H₆⁵⁺ as an even chain of six: a lower bound from the local energy, built term by term

An electron moves around these fixed nuclei, with positions (x, y, z) in bohr:
  1: charge 1 at (0, 0, −2.5)
  2: charge 1 at (0, 0, −1.5)
  3: charge 1 at (0, 0, −0.5)
  4: charge 1 at (0, 0, 0.5)
  5: charge 1 at (0, 0, 1.5)
  6: charge 1 at (0, 0, 2.5)
E is the ground-state energy. In atomic units, without the constant repulsion between the nuclei, H = −∇²/2 + V, where V is the sum over the nuclei of −(charge)/(distance from the nucleus). Write Δ for ∇².
A variational calculation with many Gaussians gives E ≈ −3.7272 (computed). The task is to prove a lower bound without a basis set.

Terms that are alike share a coefficient, and are written as sums:
  Σ is over all the nuclei
  Σ_A is over nuclei 1 and 6
  Σ_B is over nuclei 2 and 5
  Σ_C is over nuclei 3 and 4
  Σ_K is over the pairs (1, 2) and (6, 5), 1.0 apart
  Σ_L is over the pairs (2, 3) and (5, 4), 1.0 apart
  Σ_M is over the pair (3, 4), 1.0 apart
Inside a sum, a is the electron's distance from the first nucleus and b from the second. So |∇a| = 1 and Δa = 2/a, and c = ∇a·∇b is the cosine of the angle between the directions to the two nuclei. Also r² = x² + y² + z².

The local energy of φ = exp(−S) is
  W = Hφ/φ = V + ΔS/2 − |∇S|²/2.
For any state ψ, integration by parts gives ⟨ψ|H − W|ψ⟩ = ∫|∇ψ − ψ∇φ/φ|²/2 ≥ 0, so E ≥ inf W (Barta's inequality). Here S must be finite inside the region. It may have cusps, but no kink across a surface, which would add a delta function to W. W is concave in the coefficients of S, so optimizing them is a convex problem with one constraint for each configuration, and only a few constraints are active. Adding a multiple of f to S changes W at the rate Δf/2 − ∇S·∇f. It can raise the best bound by at most its coefficient times the sum of these rates, weighted by the active constraints' Lagrange multipliers. Limits are for ε → 0⁺. Where W diverges, the constraint is that its leading coefficient is not negative, and the rates are those of that coefficient. The rates use the printed coefficients. Multipliers and optimized values are only computed. The multipliers add up to 1, apart from those where W diverges, and negligible ones are left out. “Proved” means that W ≥ the bound was verified for all configurations by interval arithmetic on boxes, with 1/r as a coordinate far away, and with each pole bounded through its coefficient. Proved bounds are rounded down, and the gaps and their percentages come from the bounds and E as printed.

Start with S = α Σ_A(a) + β Σ_B(a) + γ Σ_C(a), a product of orbitals on all the nuclei. W's poles at the nuclei must not be negative, so α ≥ 1, β ≥ 1 and γ ≥ 1. But far away all the ∇a are parallel, so |∇S|² tends to at least 36, and the best bound is only −18. S needs each cusp only near its own nucleus.

Each new term comes from a scan of simple ones, with additive constants sized from the variational calculation. Every candidate in turn is added, with all the coefficients roughly optimized, and one is picked by how close its bound comes to the computed E, with a penalty for a long formula. The other candidates shown are sampled afterwards, favouring those that gain, but leaving out any that beat it or nearly tie. Pairs of the candidates shown are tried too, though some may be skipped. A pair is kept only if it looks clearly better than those tried that include the term picked and have no tiny coefficient. The search also tries dropping a term that it added earlier, or changing any additive constant in it. These tries are reported only when they are adopted.

Round 1. About 210 candidates are tried for a term δf, including these:
  f = Σ_K(ln(a² + b²)), Δf = Σ_K(12/(a² + b²) − 4a²/(a² + b²)² − 4b²/(a² + b²)² − 8abc/(a² + b²)²).
  f = Σ_L(ln(a + b)), Δf = Σ_L(2/(a(a + b)) + 2/(b(a + b)) − 2(1 + c)/(a + b)²).
  f = ln(Σ(1/(2 + a²))), for which, with m for the sum, ∇m = Σ((−2a/(2 + a²)²)∇a), Δm = Σ(8a²/(2 + a²)³ − 6/(2 + a²)²) and Δf = Δm/m − |∇m|²/m².
  f = Σ_K(1/(a + b)), Δf = Σ_K(−2/(a(a + b)²) − 2/(b(a + b)²) + 4(1 + c)/(a + b)³).
  f = ln(Σ(1/(3 + a²))), for which, with m for the sum, ∇m = Σ((−2a/(3 + a²)²)∇a), Δm = Σ(8a²/(3 + a²)³ − 6/(3 + a²)²) and Δf = Δm/m − |∇m|²/m².
  f = ln(Σ_A(exp(−1.2a)) + Σ_B(exp(−1.2a)) + 1.5 Σ_C(exp(−1.2a))).
With all the coefficients optimized again:
  f | best δ | bound
  Σ_K(ln(a² + b²)) | no gain (meaning under about 1% of what is left to gain)
  Σ_L(ln(a + b)) | 1.7 | −4.49
  ln(Σ(1/(2 + a²))) | no gain
  Σ_K(1/(a + b)) | −2.4 | −7.91
  ln(Σ(1/(3 + a²))) | no gain
  ln(Σ_A(exp(−1.2a)) + Σ_B(exp(−1.2a)) + 1.5 Σ_C(exp(−1.2a))) | −1.3 | −3.78
Keep ln(Σ_A(exp(−1.2a)) + Σ_B(exp(−1.2a)) + 1.5 Σ_C(exp(−1.2a))), so that S = α Σ_A(a) + β Σ_B(a) + γ Σ_C(a) + δ ln(Σ_A(exp(−1.2a)) + Σ_B(exp(−1.2a)) + 1.5 Σ_C(exp(−1.2a))).
With δ = −1.31, γ = 0.06, β = 0.23 and α = 0.135, E ≥ −3.777 is proved, which leaves a gap of 0.050 to the computed E.
At the optimum, the active constraints are:
  (1) (0.5, 0, 0.5), 0.50 from nucleus 4: multiplier 0.73
  (2) (0.4, 0, 1.6), 0.41 from nucleus 5: multiplier 0.18
  (3) (0, 0, 3.2), 0.70 from nucleus 6: multiplier 0.09

Round 2. About 160 candidates are tried for a term ηf, including these:
  f = 1/Σ(a), for which, with m for the sum, ∇m = Σ((1)∇a), Δm = Σ(2/a) and Δf = 2|∇m|²/m³ − Δm/m².
  f = ln(Σ(1/(2 + a)²)), for which, with m for the sum, ∇m = Σ((−2/(2 + a)³)∇a), Δm = Σ(6/(2 + a)⁴ − 4/(a(2 + a)³)) and Δf = Δm/m − |∇m|²/m².
  f = Σ_B(ln(1 + a)), Δf = Σ_B(2/(a(1 + a)) − 1/(1 + a)²).
  f = Σ_C(√(1 + a²)), Δf = Σ_C(3/√(1 + a²) − a²/((1 + a²)√(1 + a²))).
  f = Σ_L(ln(a + b)).
  f = ln(Σ_A(exp(−0.8a)) + 2 Σ_B(exp(−0.8a)) + Σ_C(exp(−0.8a))).
One more from the sample is left out, because its weighted sum of rates is unreliable.
With all the coefficients optimized again:
  f | rates at (1), (2), (3) | weighted sum | best η | bound
  1/Σ(a) | −0.0060, 0.0092, 0.036 | 0.00052 | no gain
  ln(Σ(1/(2 + a)²)) | 0.012, −0.094, 0.90 | 0.073 | 0.30 | −3.760
  Σ_B(ln(1 + a)) | 0.0336, 0.247, −1.15 | −0.035 | −0.23 | −3.770
  Σ_C(√(1 + a²)) | 0.84, −0.60, −4.0 | 0.15 | 0.11 | −3.761
  Σ_L(ln(a + b)) | −0.080, −0.53, −1.5 | −0.29 | −0.047 | −3.765
  ln(Σ_A(exp(−0.8a)) + 2 Σ_B(exp(−0.8a)) + Σ_C(exp(−0.8a))) | −0.039, −0.31, 1.2 | 0.024 | 0.23 | −3.773
Keep ln(Σ(1/(2 + a)²)), so that S = α Σ_A(a) + β Σ_B(a) + γ Σ_C(a) + δ ln(Σ_A(exp(−1.2a)) + Σ_B(exp(−1.2a)) + 1.5 Σ_C(exp(−1.2a))) + η ln(Σ(1/(2 + a)²)).
With η = 0.3, δ = −1.47, γ = 0.047, β = 0.24 and α = 0.13, E ≥ −3.761 is proved, which leaves a gap of 0.034.
At the optimum, the active constraints are:
  (1) (0.95, 0, 1.15), 1.0 from nucleus 5: multiplier 0.51
  (2) (0.36, 0, 0.36), 0.39 from nucleus 4: multiplier 0.35
  (3) (0, 0, 1.68), 0.18 from nucleus 5: multiplier 0.08
  (4) (0.1, 0, 0), 0.51 from nuclei 3 and 4: multiplier 0.06

Round 3. About 150 candidates are tried for a term ζf, including these:
  f = Σ_M((a − b)²/(a + b)²), Δf = Σ_M(4(a − b)/(a(a + b)²) − 4(a − b)/(b(a + b)²) + 4(1 − c)/(a + b)² − 4(a − b)²/(a(a + b)³) − 4(a − b)²/(b(a + b)³) + 12(1 + c)(a − b)²/(a + b)⁴).
  f = Σ_M(1/(2 + ab)), Δf = Σ_M(−2a/(b(2 + ab)²) − 2b/(a(2 + ab)²) − 2c/(2 + ab)² + 2a²/(2 + ab)³ + 2b²/(2 + ab)³ + 4abc/(2 + ab)³).
  f = Σ_B(1/(0.2 + a²)), Δf = Σ_B(8a²/(0.2 + a²)³ − 6/(0.2 + a²)²).
  f = Σ_A(√(2 + a²)), Δf = Σ_A(3/√(2 + a²) − a²/((2 + a²)√(2 + a²))).
  f = Σ_K((a − b)³), Δf = Σ_K(−6a²/b + 30a + 6b²/a − 30b − 12ac + 12bc).
One more from the sample is left out, because its weighted sum of rates is unreliable.
With all the coefficients optimized again:
  f | rates at (1), (2), (3), (4) | weighted sum | best ζ | bound
  Σ_M((a − b)²/(a + b)²) | 0.17, 0.66, 0.11, 3.7 | 0.55 | no gain
  Σ_M(1/(2 + ab)) | 0.21, −0.21, 0.19, −0.19 | 0.037 | 0.12 | −3.758
  Σ_B(1/(0.2 + a²)) | 2.2, 0.64, −36, 0.24 | −1.5 | −0.0014 | −3.759
  Σ_A(√(2 + a²)) | −0.456, 0.481, 0.438, 0.757 | 0.016 | no gain
  Σ_K((a − b)³) | 1.4, −0.83, 5.7, −1.5 | 0.79 | 0.012 | −3.752
Keep Σ_K((a − b)³), so that S = α Σ_A(a) + β Σ_B(a) + γ Σ_C(a) + δ ln(Σ_A(exp(−1.2a)) + Σ_B(exp(−1.2a)) + 1.5 Σ_C(exp(−1.2a))) + η ln(Σ(1/(2 + a)²)) + ζ Σ_K((a − b)³).
With ζ = 0.012, η = 0.36, δ = −1.48, γ = 0.0594, β = 0.264 and α = 0.094, E ≥ −3.753 is proved, which leaves a gap of 0.026.
At the optimum, the active constraints are:
  (1) (0.8, 0, 1.48), 0.80 from nucleus 5: multiplier 0.57
  (2) (0.46, 0, 0.45), 0.46 from nucleus 4: multiplier 0.22
  (3) (0.2, 0, 0), 0.54 from nuclei 3 and 4: multiplier 0.2
  (4) (0, 0, 1.64), 0.14 from nucleus 5: multiplier 0.01
  (5) (ε, 0, 1.5), on nucleus 5: εW → β − 0.624δ − 0.415η − 3ζ − 1 (to three digits), multiplier 0.21

Round 4. About 140 candidates are tried for a term κf, including these:
  f = Σ_K(1/(0.2 + ab)), Δf = Σ_K(−2a/(b(0.2 + ab)²) − 2b/(a(0.2 + ab)²) − 2c/(0.2 + ab)² + 2a²/(0.2 + ab)³ + 2b²/(0.2 + ab)³ + 4abc/(0.2 + ab)³).
  f = √(1 + r²), Δf = 3/√(1 + r²) − r²/((1 + r²)√(1 + r²)).
  f = √(0.2 + r²), Δf = 3/√(0.2 + r²) − r²/((0.2 + r²)√(0.2 + r²)).
  f = Σ_M(ln(a² + b²)), Δf = Σ_M(12/(a² + b²) − 4a²/(a² + b²)² − 4b²/(a² + b²)² − 8abc/(a² + b²)²).
  f = Σ_K(ln(0.2 + ab)), Δf = Σ_K(2a/(b(0.2 + ab)) + 2b/(a(0.2 + ab)) + 2c/(0.2 + ab) − a²/(0.2 + ab)² − b²/(0.2 + ab)² − 2abc/(0.2 + ab)²).
With all the coefficients optimized again:
  f | rates at (1), (2), (3), (4), (5) | weighted sum | best κ | bound
  Σ_K(1/(0.2 + ab)) | 1.7, 0.32, 0.13, −25, −25 | −4.4 | −0.0057 | −3.7430
  √(1 + r²) | −0.592, 0.558, 1.33, −0.693, 0 | 0.044 | 0.086 | −3.7501
  √(0.2 + r²) | −0.72, 0.60, 2.6, −0.84, 0 | 0.23 | 0.028 | −3.7491
  Σ_M(ln(a² + b²)) | −1.1, 0.56, 8.5, −1.3, 0 | 1.2 | 0.0035 | −3.7498
  Σ_K(ln(0.2 + ab)) | −1.3, −0.022, 0.48, 9.9, 5.0 | 0.50 | 0.031 | −3.7433
Keep Σ_K(1/(0.2 + ab)), so that S = α Σ_A(a) + β Σ_B(a) + γ Σ_C(a) + δ ln(Σ_A(exp(−1.2a)) + Σ_B(exp(−1.2a)) + 1.5 Σ_C(exp(−1.2a))) + η ln(Σ(1/(2 + a)²)) + ζ Σ_K((a − b)³) + κ Σ_K(1/(0.2 + ab)).
With κ = −0.006, ζ = 0.025, η = 0.51, δ = −1.54, γ = 0.0753, β = 0.257 and α = 0.087, E ≥ −3.7435 is proved, which leaves a gap of 0.016.
At the optimum, the active constraints with the largest multipliers are:
  (1) (0.75, 0, 1.59), 0.76 from nucleus 5: multiplier 0.38
  (2) (0.49, 0, 0.66), 0.52 from nucleus 4: multiplier 0.32
  (3) (0.1, 0, 0), 0.51 from nuclei 3 and 4: multiplier 0.14
  (4) (1.3, 0, 1.1), 1.4 from nuclei 4 and 5: multiplier 0.11

Round 5. About 130 candidates are tried for a term νf, including these:
  f = Σ_A(1/(0.2 + a²)), Δf = Σ_A(8a²/(0.2 + a²)³ − 6/(0.2 + a²)²).
  f = Σ_M((a − b)²/(a + b)²).
  f = Σ_K(1/(a² + b²)), Δf = Σ_K(−12/(a² + b²)² + 8a²/(a² + b²)³ + 8b²/(a² + b²)³ + 16abc/(a² + b²)³).
  f = ln(Σ_A(exp(−2a)) + 2 Σ_B(exp(−2a)) + Σ_C(exp(−2a))).
  f = Σ_K(a/(a + b)), Δf = Σ_K(2/(a(a + b)) − 2(2 + c)/(a + b)² − 2a/(b(a + b)²) + 4a(1 + c)/(a + b)³).
  f = Σ_K((a − b)²/(a + b)²), Δf = Σ_K(4(a − b)/(a(a + b)²) − 4(a − b)/(b(a + b)²) + 4(1 − c)/(a + b)² − 4(a − b)²/(a(a + b)³) − 4(a − b)²/(b(a + b)³) + 12(1 + c)(a − b)²/(a + b)⁴).
  f = Σ_K(ln(1 + (a − b)²)), Δf = Σ_K(4(a − b)/(a(1 + (a − b)²)) − 4(a − b)/(b(1 + (a − b)²)) + 4(1 − c)/(1 + (a − b)²) + 8(a − b)²(c − 1)/(1 + (a − b)²)²).
With all the coefficients optimized again:
  f | best ν | bound
  Σ_A(1/(0.2 + a²)) | 0.013 | −3.7408
  Σ_M((a − b)²/(a + b)²) | no gain
  Σ_K(1/(a² + b²)) | 0.0027 | −3.7422
  ln(Σ_A(exp(−2a)) + 2 Σ_B(exp(−2a)) + Σ_C(exp(−2a))) | −0.0053 | −3.7427
  Σ_K(a/(a + b)) | no gain
  Σ_K((a − b)²/(a + b)²) | −0.0039 | −3.7428
  Σ_K(ln(1 + (a − b)²)) | 0.056 | −3.7385
Keep Σ_K(ln(1 + (a − b)²)), so that S = α Σ_A(a) + β Σ_B(a) + γ Σ_C(a) + δ ln(Σ_A(exp(−1.2a)) + Σ_B(exp(−1.2a)) + 1.5 Σ_C(exp(−1.2a))) + η ln(Σ(1/(2 + a)²)) + ζ Σ_K((a − b)³) + κ Σ_K(1/(0.2 + ab)) + ν Σ_K(ln(1 + (a − b)²)).
With ν = 0.055, κ = −0.004, ζ = 0.03, η = 0.6, δ = −1.58, γ = 0.0805, β = 0.351 and α = −0.036, E ≥ −3.7388 is proved, which leaves a gap of 0.012.
At the optimum, the active constraints are:
  (1) (0.54, 0, 0.78), 0.61 from nucleus 4: multiplier 0.595
  (2) (0.94, 0, 1.42), 0.94 from nucleus 5: multiplier 0.31
  (3) (0, 0, 0), 0.50 from nuclei 3 and 4: multiplier 0.07
  (4) (0, 0, 1.35), 0.15 from nucleus 5: multiplier 0.02
  (5) (0, 0, 2.68), 0.18 from nucleus 6: multiplier 0.005
  (6) (ε, 0, 0.5), on nucleus 4: εW → γ − 0.731δ − 0.392η − 1 (to three digits), multiplier 0.25

Round 6. About 130 candidates are tried for a term τf, including these:
  f = Σ_B(ln(0.2 + a²)), Δf = Σ_B(6/(0.2 + a²) − 4a²/(0.2 + a²)²).
  f = Σ_K((a − b)²/(a + b)²).
  f = Σ_L(ln(1 + (a − b)²)), Δf = Σ_L(4(a − b)/(a(1 + (a − b)²)) − 4(a − b)/(b(1 + (a − b)²)) + 4(1 − c)/(1 + (a − b)²) + 8(a − b)²(c − 1)/(1 + (a − b)²)²).
  f = Σ_B(ln(1 + a²)), Δf = Σ_B(6/(1 + a²) − 4a²/(1 + a²)²).
  f = Σ_M((a − b)²), Δf = Σ_M(12 − 4a/b − 4b/a − 4c).
With all the coefficients optimized again:
  f | rates at (1), (2), (3), (4), (5), (6) | weighted sum | best τ | bound
  Σ_B(ln(0.2 + a²)) | 0.16, −2.2, 0.95, 13, −3.7, 0 | −0.28 | −0.014 | −3.7358
  Σ_K((a − b)²/(a + b)²) | 0.086, 0.32, −0.040, −9.3, −3.0, 0 | −0.053 | −0.020 | −3.7378
  Σ_L(ln(1 + (a − b)²)) | 1.4, 0.26, −2.7, −4.2, −0.46, −1.0 | 0.39 | 0.0026 | −3.7379
  Σ_B(ln(1 + a²)) | 0.377, −1.09, 0.994, 3.06, −2.49, 0 | 0.0047 | no gain
  Σ_M((a − b)²) | −0.26, 0.16, 4, −1.3, −0.29, −2.0 | −0.35 | −0.0018 | −3.7380
Keep Σ_B(ln(0.2 + a²)), so that S = α Σ_A(a) + β Σ_B(a) + γ Σ_C(a) + δ ln(Σ_A(exp(−1.2a)) + Σ_B(exp(−1.2a)) + 1.5 Σ_C(exp(−1.2a))) + η ln(Σ(1/(2 + a)²)) + ζ Σ_K((a − b)³) + κ Σ_K(1/(0.2 + ab)) + ν Σ_K(ln(1 + (a − b)²)) + τ Σ_B(ln(0.2 + a²)).
With τ = −0.014, ν = 0.05, κ = −0.0007, ζ = 0.029, η = 0.5, δ = −1.537, γ = 0.073, β = 0.376 and α = −0.036, E ≥ −3.7363 is proved, which leaves a gap of 0.0091.

In all, S = −0.036 Σ_A(a) + 0.376 Σ_B(a) + 0.073 Σ_C(a) − 1.537 ln(Σ_A(exp(−1.2a)) + Σ_B(exp(−1.2a)) + 1.5 Σ_C(exp(−1.2a))) + 0.5 ln(Σ(1/(2 + a)²)) + 0.029 Σ_K((a − b)³) − 0.0007 Σ_K(1/(0.2 + ab)) + 0.05 Σ_K(ln(1 + (a − b)²)) − 0.014 Σ_B(ln(0.2 + a²))
gives E ≥ −3.7363. The gap is 0.24% of the binding energy, −E.